Replacing the long-range repulsion in a C₁₁H₁₁ radical with one square by a short-range lower bound

The molecule is C₁₁H₁₁, with the SMILES [CH2]C=C1C(=C)C(=CC=C)C1=C. Its 11 carbons, numbered in that order, have one π orbital each, and the 11 bonds are 1–2–3–4–5, 6–7–8–9, 10–11, 3–10, 4–6 and 6–10. The Hamiltonian is H = −t Σ hᵢⱼ + U Σ nᵢ↑nᵢ↓ + Σ Vᵢⱼ(nᵢ − 1)(nⱼ − 1), where hᵢⱼ = Σσ (c†ᵢσ cⱼσ + h.c.) hops along a bond. Here t = 2.4 eV and U = 11.26 eV. The geometry is idealized as flat, with bonds of 1.4 Å, regular rings, radial bonds from the rings and 120° angles in the chains; 1–2–3–4, 10–6–7–8 and 6–7–8–9 are trans. The last sum has each pair of atoms once. At r Å apart, Vᵢⱼ is Ohno's form U/√(1 + (Ur/14.4)²) rounded to 0.01 eV, which at the shortest distances gives 7.59 eV at 1.40 Å, 6.11 eV at 1.98 Å and 5.25 eV at 2.425 Å.

E₀ is the lowest energy of this finite Pariser–Parr–Pople model with 11 π electrons. How much of the repulsion can a short-range model keep, while staying below it as an operator?

Bounds are rounded outwards (lower ones down, upper ones up), and the uniform repulsion W is rounded down. Errors come from the printed numbers.

Up to one-body terms the repulsion is ½Σᵢⱼ Vᵢⱼnᵢnⱼ, with Vᵢᵢ = U. Some of its rows are:
atom 1: 11.26, 7.59, 5.25, 3.60, 2.93, 3.24, 2.50, 2.13, 1.79, 4.30, 4.06
atom 2: 7.59, 11.26, 7.59, 4.99, 3.98, 3.98, 2.91, 2.50, 2.03, 4.99, 3.98
atom 3: 5.25, 7.59, 11.26, 7.59, 4.99, 6.11, 3.98, 3.24, 2.50, 7.59, 4.99
atom 4: 3.60, 4.99, 7.59, 11.26, 7.59, 7.59, 4.99, 4.30, 3.08, 6.11, 3.98
atom 5: 2.93, 3.98, 4.99, 7.59, 11.26, 4.99, 3.98, 4.06, 2.99, 3.98, 2.91
atom 6: 3.24, 3.98, 6.11, 7.59, 4.99, 11.26, 7.59, 5.25, 3.67, 7.59, 4.99

Put xᵢ = nᵢ − 1, so that Σxᵢ = 0; all eigenvalues below are on such neutral vectors. If V − W is positive semidefinite on them, dropping ½x·(V − W)x can only lower the energy. This is Onsager's argument, and it leaves the repulsion W and a one-body potential. The simpler model's ground state, tried in the full H, also gives an upper bound. A uniform on-site W can be as large as V's least eigenvalue, 1.608 eV, whose charge pattern is (0.06, −0.21, 0.47, −0.46, 0.14, 0.47, −0.22, 0.08, −0.02, −0.45, 0.15). With W = 1.6 eV, the dropped term's mean in H's numerical ground state is spread over V's eigenvectors as follows.

eigenvalue v | ⟨x²⟩ along it | ½(v − 1.6)⟨x²⟩
1.608 | 0.6545 | 0.003
2.363 | 0.6028 | 0.230
2.801 | 0.5772 | 0.347
2.937 | 0.5604 | 0.375
3.859 | 0.5075 | 0.573
5.699 | 0.3234 | 0.663
6.761 | 0.2199 | 0.567
10.697 | 0.1180 | 0.537
11.666 | 0.1214 | 0.611
18.078 | 0.0549 | 0.452

A small semidefinite program then chooses, for each of three ranges, a W that is positive semidefinite on neutral vectors and makes that mean nearly least, and V − W ⪰ 0 is checked exactly after rounding. The longest-ranged W is not shown. The table has each entry where some W isn't 0.

atom or pair | V | W on-site | W up to one bond
1 | 11.26 | 4.92 | 6.68
2 | 11.26 | 1.19 | 5.21
3 | 11.26 | 2.12 | 3.64
4 | 11.26 | −0.03 | 4.35
5 | 11.26 | 5.70 | 6.80
6 | 11.26 | 1.64 | 2.79
7 | 11.26 | 2.32 | 4.54
8 | 11.26 | 1.50 | 4.02
9 | 11.26 | 4.76 | 5.77
10 | 11.26 | 0.67 | 4.27
11 | 11.26 | 4.60 | 6.00
1–2 | 7.59 | 0 | 2.63
2–3 | 7.59 | 0 | 1.24
3–4 | 7.59 | 0 | 0.97
3–10 | 7.59 | 0 | 1.05
4–5 | 7.59 | 0 | 2.50
4–6 | 7.59 | 0 | 0.68
6–7 | 7.59 | 0 | 1.18
6–10 | 7.59 | 0 | 0.83
7–8 | 7.59 | 0 | 1.15
8–9 | 7.59 | 0 | 1.46
10–11 | 7.59 | 0 | 2.20

Each interacting model's energy is certified by Barta's inequality in Lieb's cone of spin-reflection-positive states, in about 1.3 s. The best determinant found gives −20.953 eV, which is 1.506 eV above the last row's upper bound. Errors are measured from that bound, as shares of this correlation energy.

W | largest eigenvalue of V − W | dropped term's mean in H's state | Σ⟨nᵢ↑nᵢ↓⟩ in the simpler model | E₀ ≥ | E₀ ≤ | lower bound's error
none (Hartree) | 18.08 | 7.349 | 2.69 | −31.794 | −20.071 | 620%
uniform on-site | 16.48 | 4.358 | 2.37 | −27.745 | −21.218 | 351%
on-site | 15.45 | 2.771 | 2.12 | −25.776 | −21.722 | 220%
up to one bond | 10.87 | 1.333 | 2.01 | −23.928 | −22.296 | 98%
up to two bonds | 5.77 | 0.606 | 1.93 | −23.104 | −22.417 | 43%
all of V | 0.00 | 0.000 | 1.87 | −22.460 | −22.459 | –

Cutting V off in the fluctuations x, while keeping the one-body potential, isn't safe. Taking U alone or U and the bonds' Vᵢⱼ as W leaves least eigenvalues of −9.65 and −10.38 eV in V − W, and gives energies of about −13.029 and −29.533 eV, the first of which is above E₀.